Cutting a 12-site piece of the triangular lattice into fragments: lower bounds in the Hubbard model

The sites, with one orbital each, lie on a triangular grid:

         1
   2   3       4
 5       6   7   8
   9  10      11
    12

The 15 nearest-neighbour bonds are 2–3, 6–7–8, 9–10, 1–3, 2–5, 3–6, 4–7, 4–8, 5–9, 6–10, 7–11, 8–11, 9–12 and 10–12. The Hamiltonian is H = −t Σ hᵢⱼ + U Σ nᵢ↑nᵢ↓, where hᵢⱼ = Σσ (c†ᵢσ cⱼσ + h.c.) hops along a bond. Here t = 1 and U = 12, so energies are in units of t.

We bound E₀, the lowest energy of this finite lattice model with 13 electrons, using interacting pieces of at most five sites.

Bounds are rounded outwards (lower ones down, upper ones up, after a tiny safety margin that can shift even round values). Gaps and percentages come from the printed numbers.

From above, the best determinant found, with Sᶻ = 3/2, gives 7.937 and a Lanczos vector of spin 1/2 over 731,808 determinants gives E₀ ≤ 7.111, with a hopping energy of −7.13. For a lower bound, put xᵢ = nᵢ − 1 and qᵢ = xᵢ²/2. Since Σxᵢ = 1, the on-site terms equal 12Σqᵢ + 6, and any multiple μ(Σxᵢ − 1) can be subtracted. If H is cut into pieces, E₀ is at least the sum of their lowest eigenvalues, each taken over all electron numbers N and spins S (Anderson's bound).

Start with the bonds. Each term is shared equally among those of the 15 pieces that contain it. Here μ = 5.4, which leaves a constant of 11.4. Like pieces share a row.

piece | how many | N, S | energy ≥
−h₁₃ + 12q₁ + 4q₃ − 5.4x₁ − 1.8x₃ | 1 | 3, 1/2 | −0.620
−h₂₃ + 6q₂ + 4q₃ − 2.7x₂ − 1.8x₃ | 6 | 3, 1/2 | −0.752
−h₂₅ + 6(q₂ + q₅) − 2.7(x₂ + x₅) | 1 | 3, 1/2 | −0.701
−h₃₆ + 4(q₃ + q₆) − 1.8(x₃ + x₆) | 3 | 2, 0 | −0.829
−h₄₇ + 6q₄ + 3q₇ − 2.7x₄ − 1.35x₇ | 2 | 2, 0 | −0.807
−h₆₇ + 4q₆ + 3q₇ − 1.8x₆ − 1.35x₇ | 2 | 2, 0 | −0.916

So E₀ ≥ 11.4 − 0.620 − 6×0.752 − 0.701 − 3×0.829 − 2×0.807 − 2×0.916 = −0.366. The pieces' ground states disagree: ⟨q₃⟩ is 0.073 in {3, 6} but 0.299 in {1, 3} (the symmetry-averaged trial state has 0.065). Moving a little of a term to the piece where it contributes the higher energy raises the sum.

The next table tunes the shares, then adds a free-electron piece that spans the whole graph (its minimum is −Σ|one-electron levels|), and then lets overlapping pieces trade terms Sᵢ·Sⱼ, xᵢxⱼ and longer hops that cancel in the sum. Each entry has its own tuned μ. A piece that lies inside a larger one is dropped.

pieces | how many | sites in each | equal | tuned | free piece | trades | gap/hopping energy | seconds
bonds | 15 | 2 | −0.14 | −0.07 | 1.14 | 1.14 | 84% | 1.6
stars (a site and its neighbours) | 7 | 3–5 | 5.67 | 6.33 | 6.33 | 6.34 | 11% | 2.7
connected triples | 20 | 3 | 4.01 | 5.30 | 5.30 | 5.31 | 25% | 6.2
connected sets of four | 28 | 4 | 3.94 | 6.28 | 6.28 | 6.33 | 11% | 20

For the stars, the three steps remove 46%, 0% and 1% of the equal shares' gap.

Here is a whole certificate on the stars, with the shares from the column “tuned” rounded. Here μ = 4.05, which leaves a constant of 10.05. A piece's slack is its mean in the trial state less its bound.

piece | copies | N, S | energy ≥ | slack
−h₁₃ − 0.75h₂₃ − 0.55h₃₆ + 12q₁ + 3.95q₂ + 9.4q₃ + 1.95q₆ − 4.05x₁ − 1.5x₂ − 3.05x₃ − 0.75x₆ | 1 | 4, 1 | −0.647 | 0.151
−0.25h₂₃ − 0.3h₂₅ + 3.8q₂ + q₃ + 1.65q₅ − x₂ − 0.4x₃ − 0.7x₅ | 1 | 4, 0 | −0.183 | 0.080
−0.7h₂₅ − 0.65h₅₉ + 4.25q₂ + 8.3q₅ + 3.35q₉ − 1.55x₂ − 2.75x₅ − 1.35x₉ | 1 | 3, 1/2 | −0.454 | 0.110
−0.45h₃₆ − 0.6h₆₇ − 0.7h₆,₁₀ + 1.6q₃ + 7.65q₆ + 2.5q₇ + 3.5q₁₀ − 0.6x₃ − 2.55x₆ − 0.9x₇ − 1.25x₁₀ | 1 | 5, 1/2 | −0.600 | 0.229
−(h₄₇ + h₄₈ + h₇₈ + h₇,₁₁ + h₈,₁₁) − 0.4h₆₇ + 12(q₄ + q₈ + q₁₁) + 0.95q₆ + 9.5q₇ − 4.05(x₄ + x₈ + x₁₁) − 0.3x₆ − 3.15x₇ | 1 | 5, 1/2 | −1.061 | 0.079
−0.35h₅₉ − 0.55h₉,₁₀ − 0.6h₉,₁₂ − 0.45h₁₀,₁₂ + 2.05q₅ + 5.7q₉ + 3.35q₁₀ + 6.3q₁₂ − 0.6x₅ − 1.75x₉ − 1.2x₁₀ − 2.1x₁₂ | 1 | 4, 0 | −0.440 | 0.097
−0.3h₆,₁₀ − 0.45h₉,₁₀ − 0.4h₉,₁₂ − 0.55h₁₀,₁₂ + 1.45q₆ + 2.95q₉ + 5.15q₁₀ + 5.7q₁₂ − 0.45x₆ − 0.95x₉ − 1.6x₁₀ − 1.95x₁₂ | 1 | 4, 0 | −0.383 | 0.085

So E₀ ≥ 10.05 − 0.647 − 0.183 − 0.454 − 0.600 − 1.061 − 0.440 − 0.383 = 6.282. The slacks add up to 0.831, which is this certificate's gap up to rounding, and 28% of that lies in the piece on {3, 6, 7, 10}. The best entry in the table of all the cuts gives 6.34 ≤ E₀ ≤ 7.111.